A lower bound worked in full for PH₂⁻ with P–H at 2.5 Å, (4e, 4o)

The model geometry is C2v, with these bond lengths in Å: each P–H 1.45. Angle: H1–P–H2 91°. From there P–H1 and P–H2 are set to 2.5 Å, the pieces moving rigidly. H is the Coulomb Hamiltonian of 4 electrons in the 4 natural orbitals of a ¹A₁ CASSCF/cc-pVDZ solution, with 7 inner orbitals (4 a₁, 2 b₁, 1 b₂) kept full.

Orbitals (C2v labels; main atomic weights):
1 (b₂): σ(P–H); H 1s 60%, P 3p 39%
2 (a₁): σ(P–H); H 1s 58%, P 3p 40%
3 (b₂): σ*(P–H); P 3p 59%, H 1s 40%
4 (a₁): σ*(P–H); P 3p 58%, H 1s 40%

With E_pq = Σ_σ a†_pσ a_qσ, and leaving out the constant energy of the nuclei and inner orbitals, H = Σ h_pq E_pq + ½ Σ (pq|rs)(E_pq E_rs − δ_qr E_ps). The integrals below, rounded to whole millihartrees (mEh), define this finite model, whose lower bounds say nothing about the continuum. Those not related to them by permutation symmetry are zero.
h₁₁ = −915, h₂₂ = −903, h₃₃ = −761, h₄₄ = −772, h₁₃ = −15, h₂₄ = −16
(11|11) = 303, (22|22) = 296, (33|33) = 326, (44|44) = 331, (11|22) = 291, (11|33) = 302, (11|44) = 297, (22|33) = 291, (22|44) = 304, (33|44) = 310
(12|12) = 95, (13|13) = 91, (14|14) = 60, (23|23) = 59, (24|24) = 89, (34|34) = 69
(11|13) = 18, (11|24) = 26, (12|14) = 63, (12|23) = 64, (12|34) = 77, (13|22) = 21, (13|24) = 79, (13|33) = −14, (13|44) = 2, (14|23) = 58, (14|34) = 52, (22|24) = 12, (23|34) = 52, (24|33) = −1, (24|44) = −11

Enclose its lowest singlet energy E by a trial state and a certificate short enough to check.

Energy bounds are rounded outwards (lower ones down, upper ones up), and floors on eigenvalues and the certificate's constant are rounded down. Gaps come from the printed energies.

The determinant Φ with occupations |2200⟩ has E₀ = 2h₁₁ + 2h₂₂ + (11|11) + (22|22) + 4(11|22) − 2(12|12) = −2063. These orthogonal functions have its spin:
E₃₁²Φ/2, with coupling to Φ (13|13) = 91, lies −2h₁₁ + 2h₃₃ − (11|11) + (33|33) − 4(11|22) + 4(22|33) + 2(12|12) − 2(23|23) = 403 above it
E₄₂²Φ/2, with coupling to Φ (24|24) = 89, lies −2h₂₂ + 2h₄₄ − (22|22) + (44|44) − 4(11|22) + 4(11|44) + 2(12|12) − 2(14|14) = 391 above it
E₃₂E₄₁Φ, with squared norm 4 and coupling to Φ −2(13|24) + 4(14|23) = 74
E₃₁²E₄₂²Φ/4, with coupling to Φ 0
On Φ and these, H − E₀ has the lower triangle [0; 91, 403; 89, 0, 391; 74, −312, −312, 1816; 0, 89, 91, 74, 756]. The coefficients 1, −0.3, −0.3, −0.13, 0.08 give E ≤ −2063 − 79.1024/1.254 ≤ −2126.08. Full CI, which is numerically exact, gives E ≤ −2163.490, so the correlation energy E₀ − E is 100.490 mEh.

On 4 electrons, H is a sum over pairs of K = (h + h′)/3 + v, where h and h′ act on the pair's two electrons and v is their repulsion. A singlet has on average 3 singlet and 3 triplet pairs. Each costs at least K's lowest eigenvalue for its spin (the D condition). The normalized pair 11 has 2×(−915)/3 + 303 = −307.0, and 12 has (−915 − 903)/3 + 291 ± 95. Here are K's blocks, as rounded lower triangles, each with a floor on its eigenvalues that was proved by exact elimination.
Singlet 11, 13, 22, 24, 33, 44: [−307.0; 18.4, −165.7; 95.0, 90.5, −306.0; 89.1, 135.0, 9.4, −165.3; 91.0, −26.9, 59.0, 73.5, −181.3; 60.0, 73.5, 89.0, −23.1, 69.0, −183.7] ≥ −445.0
Singlet 12, 14, 23, 34: [−220.0; 83.7, −205.3; 80.0, 156.0, −204.7; 137.0, 49.0, 45.7, −132.0] ≥ −361.1
Triplet 12, 14, 23, 34: [−410.0; −42.3, −325.3; 48.0, −2.0, −322.7; 21.0, −55.0, 58.3, −270.0] ≥ −446.3
Triplet 13, 24: [−347.7; 19.0, −343.3] ≥ −364.7
So E ≥ −3×445.0 − 3×446.3 = −2673.9, a gap of 508% of the correlation energy.

Holes give the Q condition. The full shell has the Fock elements F₁₁ = −915 + 303 + 2×291 − 95 + 2×302 − 91 + 2×297 − 60 = 922, F₂₂ = −903 + 296 + 2×291 − 95 + 2×291 − 59 + 2×304 − 89 = 922, F₃₃ = −761 + 326 + 2×302 − 91 + 2×291 − 59 + 2×310 − 69 = 1152, F₄₄ = −772 + 331 + 2×297 − 60 + 2×304 − 89 + 2×310 − 69 = 1163, F₁₃ = −81 and F₂₄ = −80, and the energy tr(h + F) = 808. Its 4 holes have −F for h and the same repulsion, and form 3 singlet and 3 triplet pairs.
Singlet 11, 13, 22, 24, 33, 44: [−311.7; 63.6, −298.3; 95.0, 90.5, −318.7; 89.1, 135.0, 54.7, −302.0; 91.0, 18.4, 59.0, 73.5, −442.0; 60.0, 73.5, 89.0, 22.2, 69.0, −444.3] ≥ −541.0
Singlet 12, 14, 23, 34: [−228.7; 115.7, −338.0; 112.0, 156.0, −341.3; 137.0, 81.0, 77.7, −392.7] ≥ −495.8
Triplet 12, 14, 23, 34: [−418.7; −10.3, −458.0; 16.0, −2.0, −459.3; 21.0, −23.0, 26.3, −530.7] ≥ −545.9
Triplet 13, 24: [−480.3; 19.0, −480.0] ≥ −499.2
So E ≥ 808 − 3×541.0 − 3×545.9 = −2452.7, a gap of 288%.

Subtracting squares first does better. Let γ_pq = ⟨E_pq⟩ and Γ_pq,rs = Σ_στ ⟨a†_pσ a†_qτ a_sτ a_rσ⟩ = Γ_qp,sr = Γ_rs,pq in a real state, so that ⟨H⟩ = Σ h_pq γ_pq + ½ Σ (pr|qs) Γ_pq,rs. ‖B‖² is ⟨B†B⟩ summed over any spin components, P†_pq = a†_p↑a†_q↓ + a†_q↑a†_p↓ (one term if p = q), and σ_pq = a†_p σ a_q with Pauli's matrices.
s₁ = ‖P†₁₂ + 0.67P†₂₃ + 0.66P†₁₄ + 0.44P†₃₄‖² = 4.1562 − 1.4356γ₁₁ − 1.4489γ₂₂ − 0.6425γ₃₃ − 0.6292γ₄₄ − 1.9208γ₁₃ − 1.9096γ₂₄ + Γ₁₂,₁₂ + Γ₁₂,₂₁ + 0.4356Γ₁₄,₁₄ + 0.4356Γ₁₄,₄₁ + 0.4489Γ₂₃,₂₃ + 0.4489Γ₂₃,₃₂ + 0.1936Γ₃₄,₃₄ + 0.1936Γ₃₄,₄₃ + 1.32Γ₁₂,₁₄ + 1.34Γ₁₂,₂₃ + 1.34Γ₁₂,₃₂ + 0.88Γ₁₂,₃₄ + 1.32Γ₁₂,₄₁ + 0.88Γ₁₂,₄₃ + 0.8844Γ₁₄,₂₃ + 0.8844Γ₁₄,₃₂ + 0.5808Γ₁₄,₃₄ + 0.5808Γ₁₄,₄₃ + 0.5896Γ₂₃,₃₄ + 0.5896Γ₂₃,₄₃
s₂ = ‖P†₂₂ + 0.94P†₁₁ + 0.39P†₃₃ + 0.36P†₄₄‖² = 2.1653 − 0.8836γ₁₁ − γ₂₂ − 0.1521γ₃₃ − 0.1296γ₄₄ + 0.4418Γ₁₁,₁₁ + 0.5Γ₂₂,₂₂ + 0.07605Γ₃₃,₃₃ + 0.0648Γ₄₄,₄₄ + 0.94Γ₁₁,₂₂ + 0.3666Γ₁₁,₃₃ + 0.3384Γ₁₁,₄₄ + 0.39Γ₂₂,₃₃ + 0.36Γ₂₂,₄₄ + 0.1404Γ₃₃,₄₄
s₃ = ‖P†₁₁ + 0.69P†₂₄ + 0.62P†₁₃ + 0.21P†₃₃‖² = 2.7651 − 1.3844γ₁₁ − 0.4761γ₂₂ − 0.4285γ₃₃ − 0.4761γ₄₄ − 1.5004γ₁₃ + 0.5Γ₁₁,₁₁ + 0.3844Γ₁₃,₁₃ + 0.3844Γ₁₃,₃₁ + 0.4761Γ₂₄,₂₄ + 0.4761Γ₂₄,₄₂ + 0.02205Γ₃₃,₃₃ + 1.24Γ₁₁,₁₃ + 1.38Γ₁₁,₂₄ + 0.21Γ₁₁,₃₃ + 0.8556Γ₁₃,₂₄ + 0.2604Γ₁₃,₃₃ + 0.8556Γ₁₃,₄₂ + 0.2898Γ₂₄,₃₃
s₄ = ‖P†₂₂ + 0.71P†₂₄ + 0.65P†₁₃ + 0.17P†₄₄‖² = 2.8821 − 0.4225γ₁₁ − 1.5041γ₂₂ − 0.4225γ₃₃ − 0.533γ₄₄ − 1.6614γ₂₄ + 0.4225Γ₁₃,₁₃ + 0.4225Γ₁₃,₃₁ + 0.5Γ₂₂,₂₂ + 0.5041Γ₂₄,₂₄ + 0.5041Γ₂₄,₄₂ + 0.01445Γ₄₄,₄₄ + 1.3Γ₁₃,₂₂ + 0.923Γ₁₃,₂₄ + 0.923Γ₁₃,₄₂ + 0.221Γ₁₃,₄₄ + 1.42Γ₂₂,₂₄ + 0.17Γ₂₂,₄₄ + 0.2414Γ₂₄,₄₄
s₅ = ‖E₁₃ + 0.79E₂₄ + 0.44E₄₂ + 0.39E₃₁‖² = 0.1521γ₁₁ + 0.1936γ₂₂ + γ₃₃ + 0.6241γ₄₄ + 1.1521Γ₁₃,₃₁ + 0.8177Γ₂₄,₄₂ + 0.78Γ₁₁,₃₃ + 1.4962Γ₁₂,₃₄ + 1.9232Γ₁₄,₃₂ + 0.6952Γ₂₂,₄₄
s₆ = ‖E₂₃ + 0.84E₁₂ + 0.74E₄₃ + 0.49E₃₄‖² = 0.7056γ₂₂ + 1.5476γ₃₃ + 0.2401γ₄₄ + 0.7056Γ₁₂,₂₁ + Γ₂₃,₃₂ + 0.7877Γ₃₄,₄₃ + 1.68Γ₁₃,₂₂ + 1.2432Γ₁₃,₂₄ + 0.8232Γ₁₄,₂₃ + 1.48Γ₂₃,₃₄ + 0.98Γ₂₄,₃₃ + 0.7252Γ₃₃,₄₄
s₇ = ‖σ₂₂ + 0.87σ₁₁‖² = 2.2707γ₁₁ + 3γ₂₂ − 2.2707Γ₁₁,₁₁ − 1.74Γ₁₂,₁₂ − 3.48Γ₁₂,₂₁ − 3Γ₂₂,₂₂
s₈ = ‖P†₁₄ − 0.83P†₁₂ + 0.4P†₂₃ − 0.25P†₃₄‖² = 3.8228 − 1.6889γ₁₁ − 0.8489γ₂₂ − 0.2225γ₃₃ − 1.0625γ₄₄ + 1.164γ₁₃ + 1.86γ₂₄ + 0.6889Γ₁₂,₁₂ + 0.6889Γ₁₂,₂₁ + Γ₁₄,₁₄ + Γ₁₄,₄₁ + 0.16Γ₂₃,₂₃ + 0.16Γ₂₃,₃₂ + 0.0625Γ₃₄,₃₄ + 0.0625Γ₃₄,₄₃ − 1.66Γ₁₂,₁₄ − 0.664Γ₁₂,₂₃ − 0.664Γ₁₂,₃₂ + 0.415Γ₁₂,₃₄ − 1.66Γ₁₂,₄₁ + 0.415Γ₁₂,₄₃ + 0.8Γ₁₄,₂₃ + 0.8Γ₁₄,₃₂ − 0.5Γ₁₄,₃₄ − 0.5Γ₁₄,₄₃ − 0.2Γ₂₃,₃₄ − 0.2Γ₂₃,₄₃
s₉ = ‖E₃₄ − 0.87E₄₃ + 0.65E₁₂ − 0.39E₂₃‖² = 0.4225γ₂₂ + 0.909γ₃₃ + γ₄₄ + 0.4225Γ₁₂,₂₁ + 0.1521Γ₂₃,₃₂ + 1.7569Γ₃₄,₄₃ − 0.507Γ₁₃,₂₂ − 1.131Γ₁₃,₂₄ + 1.3Γ₁₄,₂₃ + 0.6786Γ₂₃,₃₄ − 0.78Γ₂₄,₃₃ − 1.74Γ₃₃,₄₄

In ⟨H⟩ − 99.6s₁ − 87.9s₂ − 74s₃ − 48s₄ − 27s₅ − 23s₆ − 6.9s₇ − 12.1s₈ − 5s₉, these coefficients change:
constant: −4.1562×99.6 − 2.1653×87.9 − 2.7651×74 − 2.8821×48 − 3.8228×12.1 ≥ −993.51
γ₁₁: −915 + 1.4356×99.6 + 0.8836×87.9 + 1.3844×74 + 0.4225×48 − 0.1521×27 − 2.2707×6.9 + 1.6889×12.1 ≈ −570.96
γ₂₂: −903 + 1.4489×99.6 + 87.9 + 0.4761×74 + 1.5041×48 − 0.1936×27 − 0.7056×23 − 3×6.9 + 0.8489×12.1 − 0.4225×5 ≈ −597.36
γ₃₃: −761 + 0.6425×99.6 + 0.1521×87.9 + 0.4285×74 + 0.4225×48 − 27 − 1.5476×23 + 0.2225×12.1 − 0.909×5 ≈ −696.1
γ₄₄: −772 + 0.6292×99.6 + 0.1296×87.9 + 0.4761×74 + 0.533×48 − 0.6241×27 − 0.2401×23 + 1.0625×12.1 − 5 ≈ −651.64
γ₁₃: −30 + 1.9208×99.6 + 1.5004×74 − 1.164×12.1 ≈ 258.26
γ₂₄: −32 + 1.9096×99.6 + 1.6614×48 − 1.86×12.1 ≈ 215.44
Γ₁₁,₁₁: 151.5 − 0.4418×87.9 − 0.5×74 + 2.2707×6.9 ≈ 91.33
Γ₁₂,₁₂: 291 − 99.6 + 1.74×6.9 − 0.6889×12.1 ≈ 195.07
Γ₁₂,₂₁: 95 − 99.6 − 0.7056×23 + 3.48×6.9 − 0.6889×12.1 − 0.4225×5 ≈ −7.26
Γ₁₃,₁₃: 302 − 0.3844×74 − 0.4225×48 ≈ 253.27
Γ₁₃,₃₁: 91 − 0.3844×74 − 0.4225×48 − 1.1521×27 ≈ 11.17
Γ₁₄,₁₄: 297 − 0.4356×99.6 − 12.1 ≈ 241.51
Γ₁₄,₄₁: 60 − 0.4356×99.6 − 12.1 ≈ 4.51
Γ₂₂,₂₂: 148 − 0.5×87.9 − 0.5×48 + 3×6.9 = 100.75
Γ₂₃,₂₃: 291 − 0.4489×99.6 − 0.16×12.1 ≈ 244.35
Γ₂₃,₃₂: 59 − 0.4489×99.6 − 23 − 0.16×12.1 − 0.1521×5 ≈ −11.41
Γ₂₄,₂₄: 304 − 0.4761×74 − 0.5041×48 ≈ 244.57
Γ₂₄,₄₂: 89 − 0.4761×74 − 0.5041×48 − 0.8177×27 ≈ 7.49
Γ₃₃,₃₃: 163 − 0.07605×87.9 − 0.02205×74 ≈ 154.68
Γ₃₄,₃₄: 310 − 0.1936×99.6 − 0.0625×12.1 ≈ 289.96
Γ₃₄,₄₃: 69 − 0.1936×99.6 − 0.7877×23 − 0.0625×12.1 − 1.7569×5 ≈ 22.06
Γ₄₄,₄₄: 165.5 − 0.0648×87.9 − 0.01445×48 ≈ 159.11
Γ₁₁,₁₃: 36 − 1.24×74 = −55.76
Γ₁₁,₂₂: 95 − 0.94×87.9 ≈ 12.37
Γ₁₁,₂₄: 126 − 1.38×74 = 23.88
Γ₁₁,₃₃: 91 − 0.3666×87.9 − 0.21×74 − 0.78×27 ≈ 22.18
Γ₁₁,₄₄: 60 − 0.3384×87.9 ≈ 30.25
Γ₁₂,₁₄: 52 − 1.32×99.6 + 1.66×12.1 ≈ −59.39
Γ₁₂,₂₃: 128 − 1.34×99.6 + 0.664×12.1 ≈ 2.57
Γ₁₂,₃₂: 42 − 1.34×99.6 + 0.664×12.1 ≈ −83.43
Γ₁₂,₃₄: 158 − 0.88×99.6 − 1.4962×27 − 0.415×12.1 ≈ 24.93
Γ₁₂,₄₁: 126 − 1.32×99.6 + 1.66×12.1 ≈ 14.61
Γ₁₂,₄₃: 116 − 0.88×99.6 − 0.415×12.1 ≈ 23.33
Γ₁₃,₂₂: 128 − 1.3×48 − 1.68×23 + 0.507×5 ≈ 29.5
Γ₁₃,₂₄: 154 − 0.8556×74 − 0.923×48 − 1.2432×23 + 1.131×5 ≈ 23.44
Γ₁₃,₃₃: −28 − 0.2604×74 ≈ −47.27
Γ₁₃,₄₂: 116 − 0.8556×74 − 0.923×48 ≈ 8.38
Γ₁₃,₄₄: 104 − 0.221×48 ≈ 93.39
Γ₁₄,₂₃: 154 − 0.8844×99.6 − 0.8232×23 − 0.8×12.1 − 1.3×5 ≈ 30.8
Γ₁₄,₃₂: 158 − 0.8844×99.6 − 1.9232×27 − 0.8×12.1 ≈ 8.31
Γ₁₄,₃₄: 4 − 0.5808×99.6 + 0.5×12.1 ≈ −47.8
Γ₁₄,₄₃: 104 − 0.5808×99.6 + 0.5×12.1 ≈ 52.2
Γ₂₂,₂₄: 24 − 1.42×48 = −44.16
Γ₂₂,₃₃: 59 − 0.39×87.9 ≈ 24.72
Γ₂₂,₄₄: 89 − 0.36×87.9 − 0.17×48 − 0.6952×27 ≈ 30.43
Γ₂₃,₃₄: 104 − 0.5896×99.6 − 1.48×23 + 0.2×12.1 − 0.6786×5 ≈ 10.26
Γ₂₃,₄₃: −2 − 0.5896×99.6 + 0.2×12.1 ≈ −58.3
Γ₂₄,₃₃: 104 − 0.2898×74 − 0.98×23 + 0.78×5 ≈ 63.91
Γ₂₄,₄₄: −22 − 0.2414×48 ≈ −33.59
Γ₃₃,₄₄: 69 − 0.1404×87.9 − 0.7252×23 + 1.74×5 ≈ 48.68
Sharing each, unrounded, among its equal moments gives new integrals, and a new K.
Singlet 11, 13, 22, 24, 33, 44: [−197.97; 21.44, −157.91; 12.37, 20.86, −196.74; 16.89, 15.91, 19.55, −164.27; 22.18, 27.45, 24.72, 45.19, −154.70; 30.25, 66.04, 30.43, 27.03, 48.68, −116.21] ≥ −209.87
Singlet 12, 14, 23, 34: [−201.63; 13.52, −161.50; 2.61, 19.55, −198.20; 24.13, 45.25, 11.89, −137.22] ≥ −209.85
Triplet 12, 14, 23, 34: [−187.10; −1.09, −170.53; −0.04, 11.25, −175.39; 0.80, −6.96, −1.62, −181.34] ≥ −187.31
Triplet 13, 24: [−180.24; 7.53, −179.26] ≥ −187.30
So E ≥ −993.51 − 3×209.87 − 3×187.31 = −2185.05, a gap of 21%, and with the short trial state −2185.05 ≤ E ≤ −2126.08.

What each square buys, with the weights optimized afresh each time:
square | E ≥ with those up to it | E ≥ with all but it
s₁ | −2363.3 | −2412
s₂ | −2273.5 | −2320.1
s₃ | −2260.0 | −2259.2
s₄ | −2249.3 | −2237.9
s₅ | −2230.5 | −2237.2
s₆ | −2212.0 | −2223.4
s₇ | −2197.2 | −2212.0
s₈ | −2188.9 | −2196.2
s₉ | −2183.9 | −2188.9

A semidefinite program over all squares of aa, a†a† and a†a (DQG) certifies −2165.54 (a gap of 2.0%, in 0.02 s). Adding T1 and T2′, the sums of two squares of cubic operators whose three-electron terms cancel, gives −2163.601 (a gap of 0.11%, in 0.06 s).